Raising a lower bound one Pauli string at a time: 6 electrons in 4 orbitals of MnO₃⁺

MnO₃⁺, trigonal planar at the metal. It lies in the xz plane. Bond lengths in Å: Mn–O2, Mn–O4 1.59. We keep 6 electrons in 4 localized RHF/def2-SVP orbitals, and freeze the other 42. Filled in the mean field: 1 = p(O3), 2 = p(O4), 3 = py(O2) + py(O3) + py(O4). Empty: 4 = πy*(O2–Mn–O4).

With 3 up and 3 down electrons there are 16 determinants, which fit in 4 qubits. Qubits 1 and 2 say which orbital has no up electron, as 00, 10, 01 or 11 for orbitals 1 to 4, and qubits 3 and 4 say which has no down electron. In Pauli strings, with rounded coefficients in millihartree and without its constant or any very small terms, H is defined as the average of this sum and its image under the exchange of qubits 1 ↔ 3 and 2 ↔ 4:
3 X1 + 300 Z1 + 230 Z2 + 48 X1Z2 + 116 Z1Z2 + 34 X1X3 − 77 X1Z3 + 102 Z1Z3 + 13 X1Z4 + 42 Z1Z4 + 7 X2X4 + 38 Z2Z4 − 69 X1Z2X3 + 77 X1Z2Z3 − 39 Z1Z2X3 + 117 Z1Z2Z3 + 5 X1X2X4 − 17 X1Z2Z4 + 9 Y1Y2X4 − 5 Z1X2X4 + 20 Z1Z2Z4 + 3 X1X2X3X4 + 4 Y1Y2X3X4 − 9 X1X2Z3X4 + 37 X1Z2X3Z4 + 40 X1Z2Z3Z4 + 3 Y1Y2Y3Y4 − 5 Y1Y2Z3X4 + 8 Z1X2Z3X4 + 40 Z1Z2Z3Z4

E₀ is the lowest eigenvalue of this H. Its energy is linear in the moments, the expectation values of Pauli strings. As H is real, we can take the state to be real, so that strings with an odd number of Y's have moment zero. We also average the state over the exchange, so that a string and its image have the same moment. Minimizing ⟨H⟩ over all values of the moments that meet a chosen set of necessary conditions is a semidefinite program, and gives a lower bound (the moment or sum-of-squares hierarchy, or bootstrap).

The conditions that we impose are:
- Box bounds: every moment is within ±1.
- The square O†O has ⟨O†O⟩ ≥ 0 for every real combination O of the operators in a chosen basis, so that their moment matrix ⟨A†B⟩ is positive semidefinite. The basis can hold 1 and any string, times i if it has an odd number of Y's. Products follow from X² = Y² = Z² = 1, XY = iZ, YZ = iX and ZX = iY. A moment enters the program when it first appears in H or in a condition, so a larger basis can bring new unknowns. So we test a candidate on the known part of its matrix, leaving out the operators whose products with it are new moments.

This H is small enough to diagonalize, so we do that first. To make a trial state, we take the main kets of the exact lowest state, and optimize and round their amplitudes. This trial state, which we don't normalize, gives an upper bound. Its kets give the qubits in order, with Z = 1 on 0 and Z = −1 on 1.
ψ = 100|1111⟩ − 40|0101⟩ − 10|1101⟩ − 10|0111⟩ − 3|1010⟩
Its energy is U ≈ −386.221, and its correlation energy, counted from its first ket, is 57. By the gap we mean U minus the lower bound, and by a gain or loss a rise or fall of the lower bound. We also use E₀ to judge our progress and decide when to stop.

We start with these operators in the basis:
Basis: 1, X1, iY1, Z1, X2, iY2, Z2, X3, iY3, Z3, X4, iY4, Z4
The bound is then −903.

At each step we look for single operators or small groups that would rule out the current minimizer, and shortlist them, mainly by cheap estimates that use ψ. We try each candidate by solving again, and keep the one that raises the bound most per operator. Those that we show or work through are picked afterwards: the winner, and a sample that favours large gains and violations. Choices are made before rounding, and ties or very near ties are broken arbitrarily. Gains, losses and computed bounds follow from the rounded gaps, so a very small gain or loss shows as zero. Moments, matrix entries, weights and other diagnostics are each rounded from unrounded values, so they can disagree in the last digits, or show as zero when small. Numbers are computed in floating point unless they are called proved. Proved bounds are rounded outwards, and the windows between them come from the printed numbers, as do percentages. By the minimizer we mean the optimal moments, taken near their analytic centre if they aren't unique.

The dual solution is a certificate: it writes ⟨H⟩ as the bound plus nonnegative terms, such as weighted squares. A term's slack is its value in ψ, so the slacks add up to the gap and show where the bound, or ψ, falls short. In a tight certificate, an operator's square can therefore have a large weight only if the operator nearly annihilates ψ. A certificate's split into squares isn't unique, so squares that we quote in different places can come from different splits.

Step 1. The gap is 517. We try 50 candidates, and show 13.
Terms with most slack, taking at most one from each block: the square of Z1 + Z3 + 0.48 Z2 + 1.38 + … with weight 55 has 152; 40(1 + ⟨Z1Z2Z3Z4⟩) has 79.
(a) The minimizer has ⟨Z1Z2Z3Z4⟩ = −1 (0.97 in ψ), ⟨Z1Z3⟩ = −0.71 (0.97 in ψ), ⟨Z1Z2Z4⟩ = −1 (−0.71 in ψ) and ⟨Z1⟩ = −0.38. For O = Z1Z2Z3Z4 + 0.8 Z1 + 0.8 Z3 + 0.7,
⟨O†O⟩ = 2.77 + 3.2⟨Z1Z2Z4⟩ + 1.4⟨Z1Z2Z3Z4⟩ + 1.28⟨Z1Z3⟩ + 2.24⟨Z1⟩ = 2.77 − 3.20 − 1.40 − 0.91 − 0.85 = −3.59, against 1.5 in ψ.
Adding Z1Z2Z3Z4 would bring in the new moment ⟨Z1X2Z3Z4⟩, and constrain ⟨Z1Z2Z3Z4⟩, ⟨X1Z2Z3Z4⟩, ⟨Z1Z2Z4⟩ and ⟨Z1Z2Z3⟩, whose box-bound terms have slack 79 + 49 + 6 + 4 = 138. It gains 148.
(b) The minimizer has ⟨Z1Z4⟩ = 0.89. For O = Z1 − Z4 − Z1Z2Z3,
⟨O†O⟩ = 3 − 4⟨Z1Z4⟩ + 2⟨Z1Z2Z3Z4⟩ = 3.00 − 3.56 − 2.00 = −2.56, against 2.1 in ψ.
Adding Z1Z2Z3 would bring in the new moments ⟨Z1X2Z3⟩ and ⟨Z1X2Z3Z4⟩, and constrain ⟨Z1Z2Z3Z4⟩, ⟨X1Z2Z3⟩, ⟨Z1Z2X3⟩ and ⟨Z1Z2Z3⟩, whose box-bound terms have slack 79 + 59 + 48 + 4 = 190. It gains 211.
Gains from other candidates: Z1Z2 → 180; Z1X3 → 95; Z1Z4 → 121; Z3Z4 → 180; X1Z3Z4 → 116; Z1X3Z4 → 149; Z1Z3Z4 → 211; Z2Z3Z4 → 98; iX1Z2Y3Z4 → 56; X1Z2Z3X4 → 63; iX1Z2Z3Y4 → 53.
We keep Z1Z2Z3. To see why Z1Z2Z3 and the constant go together, note that Z1Z2Z3|1111⟩ = −|1111⟩. So this ket of ψ is annihilated by Z1Z2Z3 + 1. Its square averages to 0.071 in ψ, against 1.0 for Z1Z2Z3 alone. The new certificate has Z1Z2Z3 in the square of Z1Z2Z3 + 0.71 iY1 + 0.53 Z2 + 1.07 + …, with weight 55, and its cross terms with Z1Z2Z3 supply all of the coefficient 77 of ⟨X1Z2Z3⟩ in ⟨H⟩.

In tables, O combines the new operators, and perhaps some already in the basis, so that its square has a negative average at the minimizer.

Step 2. The gap is 306. We try 50 candidates, and show 7.
Terms with most slack: the square of Z1Z2Z3 + 0.91 Z3 + 0.91 Z2 + 2.06 + … with weight 32 has 104; 40(1 + ⟨X1Z2Z3Z4⟩) has 49.
The off-diagonal moments that lower the minimizer's energy most, relative to ψ, are ⟨X1Z2Z3Z4⟩ = −1 (0.24 in ψ; coefficient 40 in ⟨H⟩, counting every term with this moment), ⟨X1Z2Z3⟩ = −0.70 (−0.24 in ψ; coefficient 77 in ⟨H⟩), ⟨Z1Z2X3⟩ = 0.51 (−0.24 in ψ; coefficient −39 in ⟨H⟩) and ⟨X1Z2⟩ = −0.49 (0.10 in ψ; coefficient 48 in ⟨H⟩).
The minimizer has ⟨X1Z2Z3Z4⟩ = −1 (0.24 in ψ; coefficient 40 in ⟨H⟩), ⟨X1Z2X3⟩ = 1 (0.66 in ψ; coefficient −69 in ⟨H⟩), ⟨X1Z2Z3⟩ = −0.70 and ⟨Z1Z2Z3Z4⟩ = 0.46. For O = Z1Z2X3 − 0.9 iY1 + 0.8 Z4 − 0.6 Z1Z2Z3,
⟨O†O⟩ = 2.81 − 1.8⟨X1Z2X3⟩ + 1.6⟨X1Z2Z3Z4⟩ + 1.08⟨X1Z2Z3⟩ − 0.96⟨Z1Z2Z3Z4⟩ = 2.81 − 1.80 − 1.60 − 0.76 − 0.44 = −1.79, against 0.82 in ψ.
Adding Z1Z2X3 would bring in the new moments ⟨Z1X2X3⟩ and ⟨X1X2Z3Z4⟩, and constrain ⟨X1Z2Z3Z4⟩ and ⟨X1Z2X3⟩, whose box-bound terms have slack 49 + 23 = 72. It gains 91.
Other candidates:
add | O | ⟨O†O⟩ | in ψ | gain
X1Z2X3 | X1Z2X3 + 0.8 Z4 + 0.7 X3 − 0.7 iY3 | −1.7 | 0.79 | 76
X1Z2Z3 | Z4 + X1Z2Z3 + 0.8 | −1.5 | 1.1 | 104
X1X2X4 | X1X2X4 + 0.9 iY1 + 0.9 Z1Z2Z3 | −2.1 | 2.2 | 24
iZ1Y3Z4 | Z1Z2Z3 − iZ1Y3Z4 + 0.5 iY1 − 0.5 Z3 | −0.83 | 1.5 | 26
X1X2Z3X4 | X1X2Z3X4 − 0.9 iY1 − 0.9 Z1Z2Z3 | −2.1 | 2.2 | 33
Z1Z2X3Z4 | Z1Z2X3Z4 + 0.8 Z2 + 1 | −1.5 | 1.1 | 91
We keep X1Z2Z3. The new certificate has X1Z2Z3 in the square of X1Z2Z3 − 0.88 iY3 + 0.51 Z4 + 0.7 + …, with weight 39, and its cross terms with X1Z2Z3 supply all of the coefficient −69 of ⟨X1Z2X3⟩ in ⟨H⟩.

Step 3. The gap is 202.1. We try 51 candidates, and show 7.
Terms with most slack: the square of Z3 + 0.76 Z2 + 0.7 Z1Z2Z3 + 1.92 + … with weight 39 has 99.
(a) The minimizer has ⟨X1Z2Z4⟩ = 1 (−0.10 in ψ; coefficient −17 in ⟨H⟩), ⟨Z1Z3⟩ = −0.09 (0.97 in ψ), ⟨Z1Z2Z4⟩ = −1 (−0.71 in ψ) and ⟨X1Z3⟩ = 0.34. For O = Z3Z4 + 0.7 Z2 − 0.7 X1Z2Z3 + 0.6 Z1Z2Z3,
⟨O†O⟩ = 2.34 + 2.6⟨Z1Z2Z4⟩ − 1.4⟨X1Z2Z4⟩ − 0.98⟨X1Z3⟩ + 0.84⟨Z1Z3⟩ = 2.34 − 2.60 − 1.40 − 0.33 − 0.08 = −2.07, against 1.2 in ψ.
Adding Z3Z4 would bring in the new moment ⟨Z1Z2X4⟩, and constrain ⟨X1Z2Z4⟩ and ⟨Z1Z2Z4⟩, whose box-bound terms have slack 19 + 6 = 25. It gains 78.5.
(b) The minimizer has ⟨X1X3⟩ = −0.54. For O = Z2Z4 − 0.9 X1 − 0.9 X3,
⟨O†O⟩ = 2.62 − 3.6⟨X1Z2Z4⟩ + 1.62⟨X1X3⟩ = 2.62 − 3.60 − 0.87 = −1.85, against 1.9 in ψ.
Adding Z2Z4 would constrain ⟨X1Z2Z4⟩ and ⟨Z1Z2Z4⟩, whose box-bound terms have slack 19 + 6 = 25. It gains 40.5.
Gains from other candidates: Z1Z3 → 64.0; iZ2Y3Z4 → 37.9; X1X2Z3X4 → 31.8; iX1Z2Y3Z4 → 36.0; Y1Y2Z3X4 → 20.7.
We keep Z3Z4. Note that Z3Z4|1111⟩ = −Z3|1111⟩. So this ket of ψ is annihilated by Z3Z4 + Z3. Its square averages to 0.003 in ψ, against 1.0 for Z3Z4 alone. The new certificate has Z3Z4 in the square of Z3 + 0.99 Z1 + 0.86 Z3Z4 − 0.29 X1Z2Z3 + 1.15 + …, with weight 34, and its cross terms with Z3Z4 supply all of the coefficient −17 of ⟨X1Z2Z4⟩ in ⟨H⟩.

Step 4. The gap is 123.6. We try 50 candidates, and show 13.
Terms with most slack: the square of Z4 + 0.68 X1Z2Z3 + 0.63 Z1Z2Z3 + 1.85 + … with weight 31 has 34; 37(1 + ⟨X1Z2X3Z4⟩) has 13.
(a) The minimizer has ⟨Y1Y2X4⟩ = −1 (0.01 in ψ; coefficient 9 in ⟨H⟩), ⟨X1X2Z3X4⟩ = 1 (−0.01 in ψ; coefficient −9 in ⟨H⟩), ⟨Z1X2Z3X4⟩ = −1 (−0.05 in ψ; coefficient 8 in ⟨H⟩), ⟨X1Z2X3⟩ = 0.64 and ⟨X1Z2Z3⟩ = −0.36. For O = Z1X2Z3X4 + 0.8 X1Z2Z3 − 0.7 iY3 + 0.6,
⟨O†O⟩ = 2.49 + 1.6⟨Y1Y2X4⟩ − 1.4⟨X1X2Z3X4⟩ + 1.2⟨Z1X2Z3X4⟩ − 1.12⟨X1Z2X3⟩ + 0.96⟨X1Z2Z3⟩ = 2.49 − 1.60 − 1.40 − 1.20 − 0.72 − 0.35 = −2.78, against 1.5 in ψ.
Adding Z1X2Z3X4 would constrain ⟨Y1Y2X4⟩, ⟨X1X2Z3X4⟩, ⟨Z1X2Z3X4⟩ and ⟨Z1X2X4⟩, whose box-bound terms have slack 9 + 9 + 8 + 5 = 31. It gains 30.3.
(b) The minimizer has ⟨Z2Z4⟩ = −0.24 (1.00 in ψ), ⟨X1Z2X3Z4⟩ = −1 (−0.66 in ψ; coefficient 37 in ⟨H⟩) and ⟨X1X3⟩ = −0.62. For O = X1Z2X3 + 0.9 Z4 + 0.6 Z2,
⟨O†O⟩ = 2.17 + 1.8⟨X1Z2X3Z4⟩ + 1.2⟨X1X3⟩ + 1.08⟨Z2Z4⟩ = 2.17 − 1.80 − 0.74 − 0.26 = −0.63, against 1.3 in ψ.
Adding X1Z2X3 would bring in the new moments ⟨X1X2X3⟩ and ⟨X1X2X3Z4⟩, and constrain ⟨X1Z2X3Z4⟩, whose box-bound term has slack 13. It gains 44.8.
Gains from other candidates: X1Z2, Z1X2X3X4 and Z1X2Y3Y4 → 54.8; X1X3 and iY1X2X4 → 36.5; iY3Z4 → 17.4; X1X2X4 → 24.8; Y1Y2X4 → 30.9; Z1X2X4 → 35.2; iZ1X2Y4 → 9.0; X2Z3X4 → 30.6; X1X2Z3X4 → 31.9; iY1X2X3X4 → 10.6; iY1Z2X3Z4 → 12.7.
We keep X1Z2X3.

Step 5. The gap is 78.8. We try 51 candidates, and show 10.
Terms with most slack: the square of Z4 + 0.51 Z3Z4 + 0.49 Z1 + 1.45 + … with weight 42 has 20; 9.0(1 + ⟨Y1Y2X4⟩) has 9; 9.0(1 − ⟨X1X2Z3X4⟩) has 9.
Off the diagonal, the energy is lowered most by ⟨X1Z2Z3⟩ = −0.42 (−0.24 in ψ; coefficient 77 in ⟨H⟩), ⟨X1Z2Z3Z4⟩ = −0.04 (0.24 in ψ; coefficient 40 in ⟨H⟩), ⟨X1Z3⟩ = 0.36 (0.24 in ψ; coefficient −77 in ⟨H⟩) and ⟨Y1Y2X4⟩ = −1 (0.01 in ψ; coefficient 9 in ⟨H⟩).
add | O | ⟨O†O⟩ | in ψ | gain
Z1Z3 | Z4 + 0.9 Z2 + 0.9 Z1Z3 + 0.6 Z1Z2Z3 + 0.9 | −0.52 | 0.52 | 12.8
Y1Y2X4 | Y1Y2X4 + 0.7 Z1Z2Z3 + 0.6 X1Z2Z3 + 0.8 | −2.7 | 1.1 | 30.2
Z1X2X4 | Z1X2X4 − 0.8 X1Z2Z3 + 0.7 iY1 − 0.6 | −2.7 | 1.1 | 33.4
iZ1Y2X4 | iZ1Y2X4 + 0.7 X1 − 0.7 Z2 | −1.0 | 1.8 | 8.6
iY2X3X4 | iY2X3X4 + 0.6 iY1 + 0.6 Z2 + 0.6 X1Z2X3 | −1.5 | 1.8 | 5.7
iX1X2Y3X4 | iX1X2Y3X4 + 0.7 Z3 − 0.6 Z4 − 0.6 Z1Z2Z3 | −2.1 | 1.8 | 10.3
X1X2Y3Y4 | X1X2Y3Y4 + 0.6 X1 − 0.6 Z3Z4 + 0.7 | −1.9 | 1.8 | 9.4
iY1Y2Y3X4 | iY1Y2Y3X4 − 0.8 X1Z2X3 − 0.7 Z4 + 0.6 iY3 | −2.8 | 1.5 | 30.0
Z1X2X3X4 | Z1X2X3X4 + 0.8 Z1 + 0.7 Z3Z4 − 0.6 X3 | −2.7 | 1.1 | 32.8
Z1X2Z3X4 | Z1X2Z3X4 + 0.8 X1Z2Z3 − 0.7 iY1 + 0.6 | −2.7 | 1.1 | 29.1
We keep Z1X2X4. The new certificate has Z1X2X4 in the square of Z3Z4 + 0.82 Z1X2X4 − 0.77 X3 − 0.43 X1Z2Z3 + …, with weight 7.2, and its cross terms with Z1X2X4 supply all of the coefficient −5 of ⟨Y1Y2Z3X4⟩ in ⟨H⟩.

Step 6. The gap is 45.4. We try 50 candidates, and show 9.
Terms with most slack: the square of Z4 + 0.54 Z3Z4 + 0.47 Z1 + 1.42 + … with weight 43 has 21; 9.0(1 + ⟨Y1Y2X4⟩) has 9.
(a) The minimizer has ⟨Y1Y2X4⟩ = −1 (0.01 in ψ; coefficient 9 in ⟨H⟩), ⟨Y1Y2Y3Y4⟩ = −1 (0.02 in ψ; coefficient 3 in ⟨H⟩), ⟨Y1Y2Z3X4⟩ = −0.54 (−0.01 in ψ; coefficient −5 in ⟨H⟩), ⟨Z1⟩ = −0.64 and ⟨X1Z2⟩ = 0.12. For O = Y1Y2X3X4 + 0.8 X3 − 0.6 iY3 − 0.6 Z3Z4,
⟨O†O⟩ = 2.36 + 1.6⟨Y1Y2X4⟩ + 1.2⟨Y1Y2Z3X4⟩ + 1.2⟨Y1Y2Y3Y4⟩ + 0.96⟨Z1⟩ + 0.72⟨X1Z2⟩ = 2.36 − 1.60 − 0.65 − 1.20 − 0.61 + 0.09 = −1.61, against 1.8 in ψ.
Adding Y1Y2X3X4 would bring in the new moments ⟨Y1Y2X3⟩ and ⟨Y1Y2X3Z4⟩. It gains 14.3.
(b) For O = X1Z2 + Z1X2X4 + 0.8 X1Z2Z3,
⟨O†O⟩ = 2.64 + 2⟨Y1Y2X4⟩ + 1.6⟨Z1⟩ + 1.6⟨Y1Y2Z3X4⟩ = 2.64 − 2.00 − 1.02 − 0.86 = −1.24, against 1.5 in ψ.
Adding X1Z2 would bring in the new moment ⟨X1Z2X4⟩. It gains 13.2.
Gains from other candidates: Z1Z3 → 12.3; iY1X2X4 → 4.2; iZ1Y2X4 → 7.3; X2X3X4 → 12.6; iY1Y2Y3X4 → 14.6; iZ1X2X3Y4 → 3.0; Z1X2Z3X4 → 8.8.
We keep iY1Y2Y3X4.

Step 7. The gap is 30.8. We try 50 candidates, and show 7.
Terms with most slack: the square of Z4 + 0.53 Z3Z4 + 0.48 Z3 + 1.45 + … with weight 43 has 21.
Off the diagonal, the energy is lowered most by ⟨X1Z2Z3Z4⟩ = −0.03 (0.24 in ψ; coefficient 40 in ⟨H⟩), ⟨X1Z2Z3⟩ = −0.34 (−0.24 in ψ; coefficient 77 in ⟨H⟩) and ⟨Z1Z2X3⟩ = −0.07 (−0.24 in ψ; coefficient −39 in ⟨H⟩).
add | O | ⟨O†O⟩ | in ψ | gain
Z1Z2 | Z1 + Z3Z4 + 0.9 Z1Z2 + 0.7 Z3 − 0.4 X1Z2Z3 + 0.4 Z1X2X4 | −0.25 | 0.33 | 14.3
Z1Z3 | Z4 + Z1Z3 + 0.9 Z1Z2Z3 + 0.8 Z2 + 1.2 | −0.72 | 0.27 | 13.9
Z2Z4 | Z2Z4 + 0.9 Z4 + 0.8 Z2 + 0.6 Z1Z2Z3 + 1 | −1.1 | 0.12 | 6.4
Z1Z2Z4 | Z4 + 0.9 Z1Z2Z3 − 0.8 Z1Z2Z4 + 0.7 Z2 + 0.5 iY1 + 1.4 | −0.44 | 0.83 | 5.5
X2X3X4 | X2X3X4 − 0.9 Z3Z4 + 0.7 X1Z2Z3 + 0.5 Z1Z2Z3 + 0.9 | −0.66 | 1.8 | 4.7
Z1X2Y3Y4 | Z1 − 0.9 iY1Y2Y3X4 + 0.8 Z1X2Y3Y4 − 0.5 iY3 − 0.5 Z3 + 0.5 Z1X2X4 | −0.45 | 2.3 | 2.0
iZ1X2Z3Y4 | iY1Y2Y3X4 − 0.9 iZ1X2Z3Y4 + 0.8 Z4 + 0.8 X1Z2X3 − 0.5 Z1 + 0.4 X1 | −0.64 | 1.1 | 1.4
We keep Z1Z2. Note that Z1Z2|1111⟩ = −Z1|1111⟩. So this ket of ψ is annihilated by Z1Z2 + Z1. Its square averages to 0.003 in ψ, against 1.0 for Z1Z2 alone. The new certificate has Z1Z2 in the square of Z1 + 0.93 Z1Z2 − 0.42 X3 + 1.47 + …, with weight 30, and its cross terms with Z1Z2 supply −24 of the coefficient −39 of ⟨Z1Z2X3⟩ in ⟨H⟩.

Step 8. The gap is 16.50. We try 50 candidates, and show 7.
Terms with most slack: the square of Z4 + 0.97 Z2 + 0.67 Z1Z2 + 1.72 + … with weight 22 has 9.5.
Off the diagonal, the energy is lowered most by ⟨X1Z2Z3Z4⟩ = −0.12 (0.24 in ψ; coefficient 40 in ⟨H⟩), ⟨X1Z3⟩ = 0.35 (0.24 in ψ; coefficient −77 in ⟨H⟩) and ⟨X1Z2Z3⟩ = −0.34 (−0.24 in ψ; coefficient 77 in ⟨H⟩).
add | O | ⟨O†O⟩ | in ψ | gain
Z1Z3 | Z1 + Z1Z2 + 0.9 Z1Z3 + 0.9 Z1Z2Z3 + 0.6 Z2 + 0.6 | −0.25 | 0.001 | 4.28
Z2Z4 | Z2 + Z4 + Z2Z4 + 1 | −1.1 | 0.01 | 9.58
X3Z4 | X3Z4 − X1Z2X3 − 0.9 Z2 + 0.8 Z1 + 0.7 iY3 − 0.6 Z4 | −0.51 | 0.50 | 8.86
X1Z2Z4 | Z3Z4 − X1Z2Z3 + X1Z2Z4 − 0.5 Z1Z2Z3 − 1.2 | −0.65 | 0.52 | 4.98
iX2Z3Y4 | X3 − 0.7 iY3 + 0.7 iX2Z3Y4 + 0.4 X1 + 0.4 Z3Z4 | −0.23 | 0.62 | 1.06
X1Z2Z3Z4 | Z4 + X1Z2Z3Z4 + 0.8 X1Z2Z3 + 0.6 Z2 + 1.2 | −0.84 | 0.17 | 5.92
Z1X2Y3Y4 | Z1 − 0.7 iY1Y2Y3X4 + 0.7 Z1X2Y3Y4 − 0.6 Z3 − 0.5 iY3 + 0.4 Z1X2X4 | −0.42 | 1.6 | 2.08
We keep Z2Z4. Note that Z2Z4|1111⟩ = −Z2|1111⟩. So this ket of ψ is annihilated by Z2Z4 + Z2. Its square averages to 0.003 in ψ, against 1.0 for Z2Z4 alone. The new certificate has Z2Z4 in the square of Z2 + 0.88 Z2Z4 + 0.73 Z4 + 0.63 Z1Z2 + …, with weight 17.

Step 9. The gap is 6.92. We try 50 candidates, and show 10.
add | O | ⟨O†O⟩ | in ψ | gain
X1Z3 | iY3 + X1Z3 + 0.8 iY1Y2Y3X4 + 0.7 X1 | −0.29 | 0.83 | 3.52
iZ1Y3 | iY3 + 0.6 iZ1Y3 − 0.5 X1Z2Z3 + 0.5 iY1Y2Y3X4 − 0.2 X1Z2X3 | −0.089 | 0.29 | 4.57
Z2Z3 | Z2 + Z3 + Z2Z3 + 0.7 Z1 + 0.7 Z1Z2 + 1 | −0.38 | 0.001 | 3.63
iZ1X2Y4 | Z1X2X4 − iZ1X2Y4 + 0.7 iY3 − 0.7 X1Z2Z3 | −0.26 | 0.35 | 1.35
X2X3X4 | Z3Z4 + 0.7 Z3 − 0.6 X2X3X4 + 0.2 Z4 | −0.21 | 0.41 | 2.42
iX2Y3X4 | Z4 − 0.6 iX2Y3X4 + 0.4 Z2Z4 + 0.4 | −0.25 | 0.41 | 3.04
Y2Y3X4 | Z2Z4 + 0.6 Y2Y3X4 + 0.4 Z2 + 0.4 Z4 | −0.25 | 0.41 | 2.41
X1Z2Z3Z4 | Z4 + X1Z2Z3 + X1Z2Z3Z4 + 1 | −0.37 | 0.006 | 3.51
iZ1X2Z3Y4 | X3 + iY1Y2Y3X4 − iZ1X2Z3Y4 + 0.9 X1 | −0.77 | 1.3 | 2.76
iZ1Y2Z3X4 | X1 + X3 + iY1Y2Y3X4 − iZ1Y2Z3X4 | −0.72 | 1.4 | 2.60
We keep iZ1Y3.

Step 10. The gap is 2.354. We try 50 candidates, and show 8.
Off the diagonal, the energy is lowered most by ⟨X1Z2Z3Z4⟩ = 0.18 (0.24 in ψ; coefficient 40 in ⟨H⟩), ⟨Y1Y2X4⟩ = −0.25 (0.01 in ψ; coefficient 9 in ⟨H⟩) and ⟨X2X4⟩ = −0.14 (−0.05 in ψ; coefficient 7 in ⟨H⟩).
add | O | ⟨O†O⟩ | in ψ | gain
X1Z2, iY2Y3Y4, Z1X2X3X4 | X1Z2 + 0.8 iY1 + 0.8 Z1X2X3X4 − 0.7 X3 − 0.7 iY2Y3Y4 + 0.3 Z1X2X4 | −0.23 | 0.17 | 1.941
iY2X4 | iY1 + 0.9 iY2X4 − 0.7 X1 − 0.7 iY1Y2Y3X4 − 0.6 iY3 + 0.6 Z1X2X4 | −0.30 | 0.049 | 1.994
X1X2X4, iX1Y2X4 | iX1Y2X4 − 0.9 X1X2X4 − 0.7 Z1 + 0.6 X1Z2X3 − 0.9 | −0.47 | 0.084 | 1.280
iZ1Y2X4 | iZ1Y2X4 + 0.9 X1 − 0.9 Z1X2X4 − 0.7 iY1 + 0.5 X3 | −0.32 | 0.091 | 1.711
iX1X2Y3X4 | Z2 + 0.8 iX1X2Y3X4 + 0.6 Z2Z4 + 0.6 iY1Y2Y3X4 − 0.5 Z1Z2Z3 + 0.5 Z1X2X4 | −0.23 | 0.039 | 2.025
Y1X2Y3X4 | iY1Y2Y3X4 + 0.9 iY3 − 0.9 Y1X2Y3X4 + 0.7 iZ1Y3 − 0.5 X1Z2Z3 | −0.31 | 0.092 | 1.840
Y1Y2X3X4 | Z2Z4 − Y1Y2X3X4 + 0.8 Z1X2X4 + 0.6 iY1Y2Y3X4 − 1 | −0.46 | 0.089 | 1.341
iZ1X2Z3Y4 | X1 − iZ1X2Z3Y4 + 0.7 X3 + 0.7 iY1Y2Y3X4 − 0.6 iY1 − 0.6 Z1X2X4 | −0.43 | 0.18 | 1.670
We keep iX1X2Y3X4.

Step 11. The gap is 0.329. We try 50 candidates, and show 8.
Terms with most slack: the square of iY3 − 0.6 X3 − 0.56 X1Z2X3 − 0.48 X1 + … with weight 47 has 0.22.
add | O | ⟨O†O⟩ | in ψ | gain
Z1X3 | (no short one found with round coefficients and a sizeable violation) | – | – | 0.257
iZ1X2Y4 | Z2 − Z1X2X4 + iZ1X2Y4 − 0.4 Z4 + 0.7 | −0.086 | 0.0042 | 0.234
iZ1Y2X4 | Z2Z4 − iZ1Y2X4 + 0.9 Z1X2X4 + 0.8 Z2 + 0.3 Z1Z2Z3 | −0.088 | 0.010 | 0.235
X1Y2Y3X4 | iY3 − iX1X2Y3X4 − X1Y2Y3X4 − 0.7 X3 − 0.7 X1Z2Z3 + 0.2 Z1Z2Z3 | −0.14 | 0.005 | 0.219
iY1X2X3X4 | Z2 − Z4 − 0.8 iY1X2X3X4 − 0.6 iY1Y2Y3X4 − 0.5 Z1X2X4 | −0.11 | 0.039 | 0.190
Y1X2Y3X4 | Y1X2Y3X4 − iY1Y2Y3X4 − 0.9 Z4 − 0.7 Z3Z4 − 0.6 Z3 − 0.8 | −0.22 | 0.001 | 0.235
iY1X2Y3Y4 | Z2 − Z4 + iY1X2Y3Y4 − iY1Y2Y3X4 | −0.27 | 0 | 0.117
Z1Y2Z3Y4 | Z2 + Z2Z4 + 0.6 Z1X2X4 − 0.6 Z1Y2Z3Y4 + 0.4 iX1X2Y3X4 − 0.2 iY1Y2Y3X4 | −0.039 | 0.024 | 0.098
We keep Z1X3.

With 11 operators added, the bound is −386.293 and the gap is 0.072. We stop here, because little is left to gain in this way.

Putting every allowed operator into the basis would leave a gap of 0.018.

To see which of the first 10 choices still matter, we take each out of the final basis in turn:
operators | gain when added | loss if removed now
Z1Z2Z3 | 211 | 0.056
X1Z2Z3 | 104 | 8.14
Z3Z4 | 78.5 | 4.84
X1Z2X3 | 44.8 | 27.28
Z1X2X4 | 33.4 | 7.44
iY1Y2Y3X4 | 14.6 | 12.85
Z1Z2 | 14.3 | 11.85
Z2Z4 | 9.58 | 6.50
iZ1Y3 | 4.57 | 2.856
iX1X2Y3X4 | 2.025 | 1.662

The sum-of-squares certificate for the conditions that we chose, rounded to rational numbers and verified in exact arithmetic, proves E₀ ≥ −386.293. These are some of its main squares:
weight | operator | slack
53 | iY3 + 0.75 Z1 + 0.67 Z1Z2 − 0.6 X3 + … | 0.031
27 | Z4 + 0.68 Z2 + 0.5 Z1X3 + 0.9 + … | 0.007
9.0 | Z3 + 0.89 Z1 + 0.84 Z3Z4 + 0.92 + … | 0.017
5.1 | iY1 − 0.88 X1 − 0.6 X1Z2X3 + 1.3 + … | 0.016
Note that Z1|1111⟩ = −Z1Z2|1111⟩. So this ket of ψ is annihilated by Z1 + Z1Z2. Its square averages to 0.003 in ψ, against 1.0 for Z1 alone.

With the trial state, we have proved −386.293 ≤ E₀ ≤ −386.220, a window of 0.073, or 0.13% of ψ's correlation energy. Our earlier diagonalization gave E₀ ≈ −386.239, so the lower bound is off by 0.054 and the upper by 0.019.